Raising a lower bound one three-body moment at a time: one C–C π bond and one C–H σ bond of silylacetylene

Silylacetylene (C₂H₄Si, SMILES C#C[SiH3], with its heavy atoms numbered from the left). Bond lengths in Å: C1–C2 1.20; C1–H4 1.05. We keep 4 electrons in 4 localized RHF/cc-pVDZ orbitals, and freeze the other 26. Filled in the mean field: 1 = σ(C1–H4), 2 = π(C1–C2). Empty: 3 = π*(C1–C2), 4 = σ*(C1–H4).

Let a_p and b_p remove an up and a down electron from orbital p, and E_pq = a_p†a_q + b_p†b_q. Then H = Σ h_pq E_pq + ½ Σ (pq|rs) (E_pq E_rs − δ_qr E_ps) is defined by these rounded integrals, with h_pq = h_qp and (pq|rs) = (qp|rs) = (rs|pq). Any others are set to zero. That can drop small repulsion integrals, apart from their mean field, which we add to h. With that and the rounding, this H is only a model of the active space. Energies are in millihartree.
h11 = −2190, h22 = −1598, h33 = −1299, h44 = −1210, h14 = −164, h23 = −220
(11|11) = 714, (11|22) = 370, (11|33) = 414, (11|44) = 666, (22|22) = 469, (22|33) = 481, (22|44) = 359, (33|33) = 522, (33|44) = 400, (44|44) = 681
(12|12) = 19, (13|13) = 35, (14|14) = 156, (23|23) = 134, (24|24) = 12, (34|34) = 23
(11|14) = 21, (11|23) = 124, (22|14) = 78, (22|23) = −4, (33|14) = 93, (33|23) = −2, (44|14) = −12, (44|23) = 118
(12|13) = 24, (12|24) = 13, (12|34) = 18, (13|24) = 17, (13|34) = 25, (14|23) = 35, (24|34) = 16

E₀ is the lowest energy of this finite-basis H for N↑ = 2 up and N↓ = 2 down electrons. Write u_p = a_p†a_p and d_p = b_p†b_p for the occupations. ⟨H⟩ is linear in the moments, the expectation values of normal-ordered products, which make up the reduced density matrices (RDMs). As H is real, we can take the state to be real, so that a product and its adjoint have the same moment. We also average every state over exchanging up and down, so that ⟨d1⟩ = ⟨u1⟩ and so on. Minimizing ⟨H⟩ over all values of the moments that meet a chosen set of necessary conditions is a semidefinite program, and gives a lower bound (the variational 2-RDM method, or bootstrap).

The N-representability conditions that we impose are:
- Sum rules: ⟨(N↑ − 2)X⟩ = ⟨(N↓ − 2)X⟩ = 0, where X is 1, a_p†a_q or b_p†b_q.
- Products of occupations have the moments of some probability distribution over determinants. Any other moment has the box bounds ±0.5.
- The square O†O has ⟨O†O⟩ ≥ 0 for every real combination O of the operators in a chosen basis, so that their moment matrix ⟨A†B⟩ is positive semidefinite. It has a block for each way of changing N↑ and N↓, up to exchanging them: a†a (with b†b and 1), a†b, aa, ba, a†a†, a†b†, a and a†. Complete blocks give the P (pair), Q (hole pair) and G (particle–hole) conditions.

This H is small enough to diagonalize, so we do that first. To make a trial state, we take the main kets of the exact lowest state, and optimize and round their amplitudes. This trial state, which we don't normalize, gives an upper bound. In its kets, pq creates the singlet pair a_p†b_q† + a_q†b_p†, and pp creates a_p†b_p†.
ψ = 200|11 22⟩ − 33|11 33⟩ − 16|22 44⟩ + 4|12 34⟩ − 3|22 33⟩ + 3|33 44⟩
Its energy is U ≈ −4988.368, and its correlation energy, counted from its first ket, is 37. The orbitals hold 1.99, 1.95, 0.05 and 0.01 electrons. By the gap we mean U minus the lower bound, and by a gain or loss a rise or fall of the lower bound.

Let T be a product that moves one or two electrons, and let Π project on a pattern of occupations of some spin orbitals that T leaves alone, its spectators. The Cauchy–Schwarz inequality gives |⟨ΠT⟩| ≤ √(⟨ΠT†T⟩⟨ΠTT†⟩), which is the condition from a 2×2 moment matrix. For T = a1†a2, say, T†T = u2(1 − u1) and TT† = u1(1 − u2). So the right side has the probabilities of the determinants that ΠT acts on and leads to, and our distribution gives both. With one spectator for a T that moves two electrons, or two for a T that moves one, the left sides for all the patterns share a single new three-body moment z: the average of T times the spectators' occupations. Each confines z to an interval, and if the intervals don't meet, the minimizer is ruled out.

We start with these operators in the basis:
Complete blocks: a†a, a†b
The bound is then −4995.14.

At each step we add one three-body moment with its inequalities. A candidate's conflict is the highest lower end of its intervals minus the lowest upper end, which is never positive in a true state. We work it out for every new moment whose patterns can all occur. Where it is positive, we shortlist the moments with the largest conflicts, the best by a cheap score that uses ψ, and a few at random. We try each candidate by solving again, and keep the best. Those that we show or work through are picked afterwards: the winner, and a random sample of the others. Choices are made before rounding, and ties or very near ties are broken arbitrarily. Gains, losses and computed bounds follow from the rounded gaps, so a very small gain or loss shows as zero. Moments, matrix entries, weights and other diagnostics are each rounded from unrounded values, so they can disagree in the last digits, or show as zero when small. Numbers are computed in floating point unless they are called proved. Proved bounds are rounded outwards, and the windows between them come from the printed numbers, as do percentages. By the minimizer we mean the optimal moments, taken near their analytic centre if they aren't unique.

Step 1. The gap is 6.77. We try 15 candidates, and show 7.
The minimizer's likeliest determinants, leaving out mirror images, have these probabilities (and in ψ): u1u2d1d2 0.97 (0.97), u1u3d1d3 0.017 (0.026), u3u4d3d4 0.010 (0.0002), u2u4d2d4 0.0011 (0.0062).
(a) Take T = a2†b2†b3a3 and z = ⟨u4T⟩. The minimizer has ⟨T⟩ = −0.161 (−0.16048 in ψ; coefficient 268 in ⟨H⟩, counting every term with this moment).
For u4 = 1, |z| ≤ √(0.010 × 0.0012) = 0.003.
For u4 = 0, |⟨T⟩ − z| ≤ √(0.0168 × 0.972) = 0.128, so −0.289 ≤ z ≤ −0.033.
The conflict is 0.030, and adding z gains 2.82.
(b) Take T = a2†b2†b4a4 and z = ⟨u3T⟩. The minimizer has ⟨T⟩ = −0.084 (0.00 in ψ; coefficient 24 in ⟨H⟩).
For u3 = 1, |z| ≤ √(0.010 × 0) = 0.000.
For u3 = 0, |⟨T⟩ − z| ≤ √(0 × 0.97) = 0.000, so −0.084 ≤ z ≤ −0.084.
The conflict is 0.084, and adding z gains 1.21.
Other candidates:
T | spectators | conflict | gain
a1†a2†a4a3 | d3 | 0.0060 | 0.01
a1†b1†b3a3 | u2 | 0.094 | 3.82
a1†b1†b4a4 | u2 | 0.058 | 3.18
a1†b1†b4a4 | u3 | 0.058 | 3.18
a1†b4†b3a2 | d1 | 0.0010 | 0.12
We keep T = a1†b1†b3a3 with spectator u2.

Step 2. The gap is 2.951. We try 15 candidates, and show 9.
(a) Take T = a1†b1†b4a4 and z = ⟨u2T⟩. The minimizer has ⟨T⟩ = −0.089 (−0.080 in ψ; coefficient 312 in ⟨H⟩).
For u2 = 1, |z| ≤ √(0.00355 × 0.97) = 0.059.
For u2 = 0, |⟨T⟩ − z| ≤ √(0.0042 × 0.024) = 0.010, so −0.099 ≤ z ≤ −0.079.
The conflict is 0.020, and adding z gains 0.539.
(b) Take T = a2†b2†b3a3 and z = ⟨u1T⟩. The minimizer has ⟨T⟩ = −0.1645 (−0.160 in ψ; coefficient 268 in ⟨H⟩).
For u1 = 1, |z| ≤ √(0.02349 × 0.9675) = 0.1508.
For u1 = 0, |⟨T⟩ − z| ≤ √(0.0042 × 0.00355) = 0.0039, so −0.1684 ≤ z ≤ −0.1606.
The conflict is 0.0098, and adding z gains 0.516.
Other candidates:
T | spectators | conflict | gain
a1†a3†a4a2 | d3 | 0.0028 | 0.172
a1†b1†b4a4 | u3 | 0.020 | 0.539
a1†b2†b3a4 | u3 | 0.0094 | 0.053
a2†b2†b3a3 | u4 | 0.010 | 0.516
a2†b2†b4a4 | u1 | 0.059 | 0.682
a1†b4†b1a4 | u3 | 0.00021 | 0.042
a1†b4†b3a3 | d1 | 0.0023 | 0.172
We keep T = a2†b2†b4a4 with spectator u1.

Step 3. The gap is 2.269. We try 14 candidates, and show 9.
(a) Take T = a1†a4 and z = ⟨d3d4T⟩. The minimizer has ⟨T⟩ = −0.0030 (0.0000 in ψ; coefficient −656 in ⟨H⟩), ⟨d3T⟩ = −0.0004 (0.0000 in ψ; coefficient 372 in ⟨H⟩) and ⟨d4T⟩ = 0.0004 (0.0000 in ψ; coefficient −48 in ⟨H⟩).
For d3 = 1 and d4 = 1, |z| ≤ √(0.0017 × 0) = 0.0000.
For d3 = 1 and d4 = 0, |⟨d3T⟩ − z| ≤ √(0.00063 × 0.0258) = 0.0040, so −0.0044 ≤ z ≤ 0.0036.
For d3 = 0 and d4 = 1, |⟨d4T⟩ − z| ≤ √(0.0056 × 0.0000025) = 0.0001, so 0.0003 ≤ z ≤ 0.0005.
For d3 = 0 and d4 = 0, |⟨T⟩ − ⟨d3T⟩ − ⟨d4T⟩ + z| ≤ √(0 × 0.97) = 0.0000, so 0.0030 ≤ z ≤ 0.0030.
The conflict is 0.0030, and adding z gains 0.005.
(b) Take T = a1†b3†b4a2 and z = ⟨u3T⟩. The minimizer has ⟨T⟩ = −0.0060 (−0.0047 in ψ; coefficient 72 in ⟨H⟩).
For u3 = 1, |z| ≤ √(0 × 0.026) = 0.0000.
For u3 = 0, |⟨T⟩ − z| ≤ √(0.0055 × 0) = 0.0000, so −0.0060 ≤ z ≤ −0.0060.
The conflict is 0.0060, and adding z gains 0.661.
Other candidates:
T | spectators | conflict | gain
a1†a4 | d1, d2 | 0.0030 | 0.003
a1†a4 | d1, d3 | 0.00032 | 0.002
a1†b2†b3a4 | u2 | 0.022 | 0.173
a1†b2†b3a4 | d1 | 0.022 | 0.408
a1†b2†b3a4 | d4 | 0.022 | 0.408
a1†b3†b4a2 | u4 | 0.0060 | 0.661
a2†b3†b4a4 | u1 | 0.0048 | 0.104
We keep T = a1†b3†b4a2 with spectator u3.

Step 4. The gap is 1.608. We try 14 candidates, and show 8.
The minimizer's likeliest determinants, leaving out mirror images, have these probabilities (and in ψ): u1u2d1d2 0.97 (0.97), u1u3d1d3 0.024 (0.026), u3u4d3d4 0.0036 (0.0002), u2u4d2d4 0.0033 (0.0062), u2u3d3d4 0.0007 (0.0000).
(a) Take T = a1†b1†b3a2 and z = ⟨d2T⟩. The minimizer has ⟨T⟩ = −0.0089 (0.000 in ψ; coefficient 96 in ⟨H⟩).
For d2 = 1, |z| ≤ √(0.0000039 × 0) = 0.0000.
For d2 = 0, |⟨T⟩ − z| ≤ √(0.00066 × 0.000030) = 0.0001, so −0.0090 ≤ z ≤ −0.0088.
The conflict is 0.0088, and adding z gains 0.309.
(b) Take T = a1†b1†b4a4 and z = ⟨u3T⟩. The minimizer has ⟨T⟩ = −0.0841 (−0.080 in ψ; coefficient 312 in ⟨H⟩).
For u3 = 1, |z| ≤ √(0.00356 × 0.0242) = 0.0093.
For u3 = 0, |⟨T⟩ − z| ≤ √(0.003278 × 0.967) = 0.0563, so −0.1404 ≤ z ≤ −0.0278.
The conflict is 0.0185, and adding z gains 0.272.
Other candidates:
T | spectators | conflict | gain
a1†b1†b3a2 | u3 | 0.0089 | 0.309
a1†b1†b4a4 | u2 | 0.018 | 0.272
a1†b2†b3a4 | u3 | 0.018 | 0.027
a1†b2†b3a4 | d1 | 0.018 | 0.026
a1†b2†b3a4 | d4 | 0.018 | 0.026
a2†b2†b3a3 | u1 | 0.0085 | 0.247
We keep T = a1†b1†b3a2 with spectator d2.

Step 5. The gap is 1.299. We try 15 candidates, and show 6.
Take T = a1†a4 and z = ⟨d3d4T⟩. The minimizer has ⟨T⟩ = −0.0026 (0.0000 in ψ; coefficient −656 in ⟨H⟩), ⟨d3T⟩ = −0.0005 (0.0000 in ψ; coefficient 372 in ⟨H⟩) and ⟨d4T⟩ = 0.0003 (0.00000 in ψ; coefficient −48 in ⟨H⟩).
For d3 = 1 and d4 = 1, |z| ≤ √(0.0025 × 0) = 0.0000.
For d3 = 1 and d4 = 0, |⟨d3T⟩ − z| ≤ √(0.00067 × 0.0243) = 0.0040, so −0.0045 ≤ z ≤ 0.0035.
For d3 = 0 and d4 = 1, |⟨d4T⟩ − z| ≤ √(0.0044 × 0.0000021) = 0.0001, so 0.0002 ≤ z ≤ 0.0004.
For d3 = 0 and d4 = 0, |⟨T⟩ − ⟨d3T⟩ − ⟨d4T⟩ + z| ≤ √(0 × 0.97) = 0.0000, so 0.0024 ≤ z ≤ 0.0024.
The conflict is 0.0024, and adding z gains 0.001.
Other candidates:
T | spectators | conflict | gain
a1†b1†b4a4 | u2 | 0.011 | 0.113
a2†b2†b3a3 | u1 | 0.0053 | 0.102
a2†b2†b3a3 | u4 | 0.0053 | 0.102
a2†b3†b4a4 | d1 | 0.0060 | 0.089
a2†b3†b4a4 | d2 | 0.0060 | 0.089
We keep T = a1†b1†b4a4 with spectator u2.

Step 6. The gap is 1.186. We try 16 candidates, and show 8.
Take T = a1†a3†a4a2 and z = ⟨d1T⟩. The minimizer has ⟨T⟩ = −0.0054 (−0.0047 in ψ; coefficient −68 in ⟨H⟩).
For d1 = 1, |z| ≤ √(0 × 0.026) = 0.0000.
For d1 = 0, |⟨T⟩ − z| ≤ √(0.0066 × 0) = 0.0000, so −0.0054 ≤ z ≤ −0.0054.
The conflict is 0.0054, and adding z gains 0.147.
Other candidates:
T | spectators | conflict | gain
a1†a4 | u2, d1 | 0.0031 | 0.002
a1†a4 | d1, d4 | 0.0038 | 0.017
a1†a4 | d3, d4 | 0.0029 | 0.004
a1†b2†b3a4 | d1 | 0.022 | 0.139
a3†b3†b4a4 | u1 | 0.0015 | 0.004
a1†b4†b1a4 | u2 | 0.00021 | 0.035
a1†b4†b1a4 | u3 | 0.00021 | 0.035
We keep T = a1†a3†a4a2 with spectator d1.

Step 7. The gap is 1.039. We try 14 candidates, and show 6.
The minimizer's likeliest determinants, leaving out mirror images, have these probabilities (and in ψ): u1u2d1d2 0.96 (0.97), u1u3d1d3 0.027 (0.026), u2u4d2d4 0.0068 (0.0062), u1u3d2d4 0.0004 (0.0004), u2u3d2d3 0.0004 (0.0002), u3u4d3d4 0.0003 (0.0002), u1u4d2d3 0.0003 (0.0004).
Take T = a2†b3†b4a4 and z = ⟨u1T⟩. The minimizer has ⟨T⟩ = −0.0020 (0.0000 in ψ; coefficient 64 in ⟨H⟩).
For u1 = 1, |z| ≤ √(0.000048 × 0.000027) = 0.0000.
For u1 = 0, |⟨T⟩ − z| ≤ √(0 × 0.00037) = 0.0000, so −0.0020 ≤ z ≤ −0.0020.
The conflict is 0.0020, and adding z gains 0.034.
Other candidates:
T | spectators | conflict | gain
a1†a2†a4a3 | d1 | 0.0053 | 0.003
a1†a2†a4a3 | d3 | 0.0052 | 0.002
a1†b3†b1a3 | u4 | 0.00030 | 0.004
a2†b3†b4a4 | u3 | 0.0020 | 0.034
a2†b3†b4a4 | d1 | 0.0020 | 0.034
We keep T = a2†b3†b4a4 with spectator u1.

Step 8. The gap is 1.005. We try 15 candidates, and show 10.
Take T = a1†a2†a4a3 and z = ⟨d1T⟩. The minimizer has ⟨T⟩ = 0.0052 (0.000 in ψ; coefficient −72 in ⟨H⟩).
For d1 = 1, |z| ≤ √(0 × 0.96) = 0.0000.
For d1 = 0, |⟨T⟩ − z| ≤ √(0.00029 × 0) = 0.0000, so 0.0052 ≤ z ≤ 0.0052.
The conflict is 0.0052, and adding z gains 0.002.
Other candidates:
T | spectators | conflict | gain
a1†a4 | u2, d1 | 0.0010 | 0.002
a1†a4 | d1, d2 | 0.0031 | 0.001
a1†a4 | d1, d3 | 0.0029 | 0.001
a2†a3 | d1, d4 | 0.00033 | 0.083
a1†a2†a4a3 | d3 | 0.0025 | 0.001
a1†b1†b2a2 | u4 | 0.0013 | 0.004
a1†b3†b1a3 | u4 | 0.00037 | 0.009
a3†b3†b4a4 | u1 | 0.0038 | 0.038
a3†b3†b4a4 | u2 | 0.0038 | 0.038
We keep T = a2†a3 with spectators d1 and d4.

Step 9. The gap is 0.922. We try 13 candidates, and show 7.
(a) Take T = a1†a4 and z = ⟨d1d2T⟩. The minimizer has ⟨T⟩ = −0.0037 (0.000 in ψ; coefficient −656 in ⟨H⟩), ⟨d1T⟩ = −0.0041 (0.000 in ψ; coefficient 84 in ⟨H⟩) and ⟨d2T⟩ = −0.0030 (0.0000 in ψ; coefficient 312 in ⟨H⟩).
For d1 = 1 and d2 = 1, |z| ≤ √(0 × 0.96) = 0.0000.
For d1 = 1 and d2 = 0, |⟨d1T⟩ − z| ≤ √(0.00039 × 0.0266) = 0.0032, so −0.0073 ≤ z ≤ −0.0009.
For d1 = 0 and d2 = 1, |⟨d2T⟩ − z| ≤ √(0.0070 × 0.00038) = 0.0016, so −0.0046 ≤ z ≤ −0.0014.
For d1 = 0 and d2 = 0, |⟨T⟩ − ⟨d1T⟩ − ⟨d2T⟩ + z| ≤ √(0.00020 × 0) = 0.0000, so −0.0034 ≤ z ≤ −0.0034.
The conflict is 0.0034, and adding z gains 0.001.
(b) Take T = a3†b3†b4a4 and z = ⟨u1T⟩. The minimizer has ⟨T⟩ = −0.0066 (0.001 in ψ; coefficient 46 in ⟨H⟩).
For u1 = 1, |z| ≤ √(0.000039 × 0.027) = 0.0010.
For u1 = 0, |⟨T⟩ − z| ≤ √(0.0069 × 0.00030) = 0.0014, so −0.0080 ≤ z ≤ −0.0052.
The conflict is 0.0042, and adding z gains 0.044.
Other candidates:
T | spectators | conflict | gain
a1†a4 | u3, d1 | 0.00083 | 0.003
a1†a2†a4a3 | d3 | 0.0042 | 0.003
a1†b3†b2a4 | d1 | 0.0014 | 0.007
a1†b3†b2a4 | d4 | 0.0014 | 0.007
a3†b3†b4a4 | u2 | 0.0042 | 0.044
We keep T = a3†b3†b4a4 with spectator u1.

Step 10. The gap is 0.878. We try 13 candidates, and show 8.
The minimizer's likeliest determinants, leaving out mirror images, have these probabilities (and in ψ): u1u2d1d2 0.96 (0.97), u1u3d1d3 0.026 (0.026), u2u4d2d4 0.0068 (0.0062), u1u3d2d4 0.0004 (0.0004), u2u3d2d3 0.0003 (0.0002), u1u4d2d3 0.0003 (0.0004).
(a) Take T = a1†a2†a4a3 and z = ⟨d3T⟩. The minimizer has ⟨T⟩ = 0.0055 (0.000 in ψ; coefficient −72 in ⟨H⟩).
For d3 = 1, |z| ≤ √(0.00024 × 0.0000064) = 0.0000.
For d3 = 0, |⟨T⟩ − z| ≤ √(0.0000029 × 0.96) = 0.0017, so 0.0038 ≤ z ≤ 0.0072.
The conflict is 0.0038, and adding z gains 0.005.
(b) Take T = a1†b3†b2a4 and z = ⟨d1T⟩. The minimizer has ⟨T⟩ = 0.00136 (0.0000 in ψ; coefficient 140 in ⟨H⟩).
For d1 = 1, |z| ≤ √(0 × 0.026) = 0.00000.
For d1 = 0, |⟨T⟩ − z| ≤ √(0.0068 × 0) = 0.00000, so 0.00136 ≤ z ≤ 0.00136.
The conflict is 0.00136, and adding z gains 0.006.
Other candidates:
T | spectators | conflict | gain
a1†a4 | u2, d1 | 0.0010 | 0.004
a1†a4 | d1, d3 | 0.0032 | 0.000
a1†b1†b2a2 | u3 | 0.0033 | 0.012
a1†b1†b2a2 | u4 | 0.0033 | 0.012
a1†b3†b2a4 | u2 | 0.00088 | 0.008
a1†b3†b2a4 | u3 | 0.00088 | 0.008
We keep T = a1†b1†b2a2 with spectator u3.

Step 11. The gap is 0.866. We try 14 candidates, and show 7.
(a) Take T = a1†a2†a4a3 and z = ⟨d1T⟩. The minimizer has ⟨T⟩ = 0.0055 (0.000 in ψ; coefficient −72 in ⟨H⟩).
For d1 = 1, |z| ≤ √(0 × 0.96) = 0.0000.
For d1 = 0, |⟨T⟩ − z| ≤ √(0.00025 × 0) = 0.0000, so 0.0055 ≤ z ≤ 0.0055.
The conflict is 0.0055, and adding z gains 0.006.
(b) Take T = a1†b4†b3a3 and z = ⟨d2T⟩. The minimizer has ⟨T⟩ = −0.00074 (0.0000 in ψ; coefficient 100 in ⟨H⟩).
For d2 = 1, |z| ≤ √(0.00040 × 0) = 0.00000.
For d2 = 0, |⟨T⟩ − z| ≤ √(0 × 0.000056) = 0.00000, so −0.00074 ≤ z ≤ −0.00074.
The conflict is 0.00074, and adding z gains 0.010.
Other candidates:
T | spectators | conflict | gain
a1†a4 | u2, d1 | 0.0010 | 0.004
a1†a4 | d1, d2 | 0.0033 | 0.001
a1†a2†a4a3 | d3 | 0.0040 | 0.005
a1†b2†b4a3 | d3 | 0.00020 | 0.001
a1†b4†b2a2 | u4 | 0.00025 | 0.001
We keep T = a1†b4†b3a3 with spectator d2.

With 11 three-body moments, the bound is −4989.224 and the gap is 0.856. We stop here, because our limited search finds no candidate that gains much, though a wider one might. This is what each of the earlier moments is now worth:
T | spectators | gain when added | loss if removed now
a1†b1†b3a3 | u2 | 3.82 | 0.973
a2†b2†b4a4 | u1 | 0.682 | 0.315
a1†b3†b4a2 | u3 | 0.661 | 0.308
a1†b1†b3a2 | d2 | 0.309 | 0.080
a1†b1†b4a4 | u2 | 0.113 | 0.170
a1†a3†a4a2 | d1 | 0.147 | 0.222
a2†b3†b4a4 | u1 | 0.034 | 0.067
a2†a3 | d1, d4 | 0.083 | 0.092
a3†b3†b4a4 | u1 | 0.044 | 0.062
a1†b1†b2a2 | u3 | 0.012 | 0.019
Adding all the 229 other such moments whose patterns can all occur would leave a gap of 0.798.
For comparison, complete P, Q and G conditions with our distribution over determinants but none of these inequalities would leave a gap of 1.885. Adding the T1 and T2 conditions as well, ⟨O†O + OO†⟩ ≥ 0 for every cubic O, would leave 0.130.

The sum-of-squares certificate for the conditions that we chose, rounded to rational numbers and verified in exact arithmetic, proves E₀ ≥ −4989.224.

With the trial state, we have proved −4989.224 ≤ E₀ ≤ −4988.367, a window of 0.857, or 2.3% of ψ's correlation energy. Our earlier diagonalization gave E₀ ≈ −4988.498, so the lower bound is off by 0.726 and the upper by 0.131.